The three lowest ⁴D levels of Si¹¹⁺, by Lehmann's method

Si¹¹⁺ has three electrons around a clamped point nucleus of charge Z = 14. In the continuum, H = Σᵢ(pᵢ²/2 − 14/rᵢ) + Σᵢ<ⱼ 1/rᵢⱼ hartree. The sector ⁴D has spin 3/2, L = 2 and even parity, with multiplets at E₁ ≤ E₂ ≤ …. Enclose E₁, E₂ and E₃.

Bounds and ranges are rounded outwards (lower ends down, upper ends up), with c and η rounded up. Gaps and the last table's ranges come from the printed numbers.

For a large nuclear charge Z, first-order perturbation theory gives:
order as Z → ∞ | configuration | energy | at Z = 14
1 | 90.8% 1s2s3d and 9.2% 1s2p3p | −(49/72)Z² + 0.3928Z | −127.89
2 | 90.8% 1s2p3p and 9.2% 1s2s3d | −(49/72)Z² + 0.4169Z | −127.55
3 | 98.7% 1s2s4d, 1.1% 1s2p4p and 0.2% 1s2p4f | −(21/32)Z² + 0.3068Z | −124.33
4 | 98.9% 1s2p4p, 1.1% 1s2s4d and traces of others | −(21/32)Z² + 0.3383Z | −123.89

Lehmann's method needs a proved count of the ⁴D levels below some ρ. Bazley's inequality 1/r₁₂ ≥ P(P r₁₂ P)⁻¹P gives solvable Hamiltonians below H, where P projects on pairs from a set of hydrogenic and compact Slater-type orbitals. All omitted orbitals of each l are lowered to the first of them (marked ≥) and feel no repulsion, so the lowest state that uses one is infinitely degenerate, and caps every bound.
orbitals | states | cap (core + omitted orbitals) | E₁ ≥ | E₂ ≥ | E₃ ≥ | E₄ ≥
no repulsion | – | – | −133.389 | −133.389 | −128.625 | −128.625
1s–2s, 2p–4p, 3d–4d, 4f | 66 | ³S + ≥5d at −124.178 | −128.610 | −128.331 | −124.979 | −124.564
1s–2s, 2p–4p, 3d–4d, 4f + 2 compact | 115 | ³S + ≥5d at −123.918 | −128.342 | −127.995 | −124.720 | −124.292
1s–2s, 2p–5p, 3d–4d, 4f + 5 compact | 344 | ³S + ≥5d at −123.859 | −128.216 | −127.847 | −124.625 | −124.132
1s–2s, 2p–5p, 3d–4d, 4f + 25 compact | 5485 | ³S + ≥5d at −123.840 | −128.117 | −127.779 | −124.504 | −124.066
1s–2s, 2p–8p, 3d–4d, 4f + 25 compact | 7180 | ³S + ≥5d at −123.840 | −128.117 | −127.779 | −124.504 | −124.065

From above, 500 Gaussians exp(−Σ aᵢⱼ rᵢ·rⱼ) times (uₓ + iu_y)(vₓ + iv_y), with u and v linear in the rᵢ, projected on ⁴D, give E₁ ≤ −128.109240, E₂ ≤ −127.77080 and E₃ ≤ −124.4847. E₁ and E₂ are at least 0.33 apart; E₂ and E₃ are at least 3.2 apart; E₃ and E₄ are at least 0.41 apart. So exactly three levels lie below ρ = −124.065.

If (H − x)(H − ρ)/(H + c) is negative on a j-dimensional trial space, with H + c > 0, at least j levels lie between x and ρ. For normalized Ritz vectors ψᵢ with values Uᵢ, the inverse is needed only on Rᵢ = (H − Uᵢ)ψᵢ, and only from above (Goerisch). Split H into kinetic and potential energy, T + V. In this sector H ≥ −128.117, so a dilation gives 0.85T + V ≥ −128.117/0.85. Hence H + c ≥ 0.15(T + 40) for c = 156.8 ≥ 0.15 × 40 + 128.117/0.85. Heat kernels then give a matrix η ≥ ⟨Rᵢ,(T + 40)⁻¹Rⱼ⟩. As (ρ + c)/0.15 ≤ 219, level i loses about 219ηᵢᵢ/(ρ − Uᵢ) while that is well below the spacings. Otherwise a higher vector's loss can drag down the levels beneath it. The proved bounds solve the whole 3×3 problem, in ball arithmetic.
20 Gaussians (3.1 s):
  U₁ = −127.893, ‖R₁‖² = 3690, η₁₁ = 0.141, proved E₁ ≥ −154.3
  U₂ = −127.610, ‖R₂‖² = 3970, η₂₂ = 0.122, proved E₂ ≥ −134.37
  U₃ = −124.196, ‖R₃‖² = 5750, η₃₃ = 0.231, proved E₃ ≥ −133.36
60 Gaussians (8.1 s):
  U₁ = −128.099, ‖R₁‖² = 1290, η₁₁ = 0.00879, proved E₁ ≥ −129.67
  U₂ = −127.761, ‖R₂‖² = 1240, η₂₂ = 0.00813, proved E₂ ≥ −128.472
  U₃ = −124.468, ‖R₃‖² = 1350, η₃₃ = 0.0113, proved E₃ ≥ −128.23
200 Gaussians (39 s):
  U₁ = −128.1089, ‖R₁‖² = 284, loss ≈ 219 × 2.87×10⁻⁴/4.04 = 0.016, proved E₁ ≥ −128.1245
  U₂ = −127.7705, ‖R₂‖² = 258, loss ≈ 219 × 3.22×10⁻⁴/3.71 = 0.019, proved E₂ ≥ −127.7895
  U₃ = −124.484, ‖R₃‖² = 316, loss ≈ 219 × 3.72×10⁻⁴/0.419 = 0.19, proved E₃ ≥ −124.677
500 Gaussians (250 s):
  U₁ = −128.109240, ‖R₁‖² = 111, loss ≈ 219 × 1.67×10⁻⁵/4.04 = 9.1×10⁻⁴, proved E₁ ≥ −128.110138
  U₂ = −127.77080, ‖R₂‖² = 74.0, loss ≈ 219 × 2.33×10⁻⁵/3.71 = 0.0014, proved E₂ ≥ −127.77218
  U₃ = −124.4847, ‖R₃‖² = 114, loss ≈ 219 × 2.36×10⁻⁵/0.420 = 0.012, proved E₃ ≥ −124.4971

Lower bounds with 500 Gaussians, and gaps relative to binding energies of about 8.19, 7.85 and 4.57:
method | E₁ | E₂ | E₃
comparison Hamiltonian | −128.117 (0.095%) | −127.779 (0.10%) | −124.504 (0.42%)
Lehmann without the weight 1/(H + c) | −397 (3300%) | −156.6 (367%) | −146.9 (490%)
one vector, ρ = the next comparison level | −128.11838 (0.11%) | −127.77234 (0.020%) | −124.4971 (0.27%)
one vector, ρ = the bound just proved for the level above | −128.11820 (0.11%) | −127.77234 (0.020%) | −124.4971 (0.27%)
all three vectors together | −128.110138 (0.011%) | −127.77218 (0.018%) | −124.4971 (0.27%)
For E₁, moving ρ from −127.779 to −124.065 by including the higher vectors narrows the gap by a factor of 10.

The ⁴D continuum starts at the lowest ³S level of Si¹²⁺, which a separate calculation puts in [−119.91680, −119.91677]. The best enclosures follow, with each binding energy also written as 72/ν². The last two columns are the trial states', and uncertified.
i | Eᵢ | Eᵢ − E₁ | binding | ν | ⟨Σrᵢ⟩ | repulsion
1 | [−128.110138, −128.109240] | 0 | [8.19244, 8.19337] | [2.96438, 2.96456] | 1.41 | 5.059
2 | [−127.77218, −127.77080] | [0.3370, 0.3394] | [7.8540, 7.8555] | [3.02746, 3.02776] | 1.48 | 5.397
3 | [−124.4971, −124.4847] | [3.612, 3.626] | [4.567, 4.581] | [3.9644, 3.9706] | 2.28 | 3.985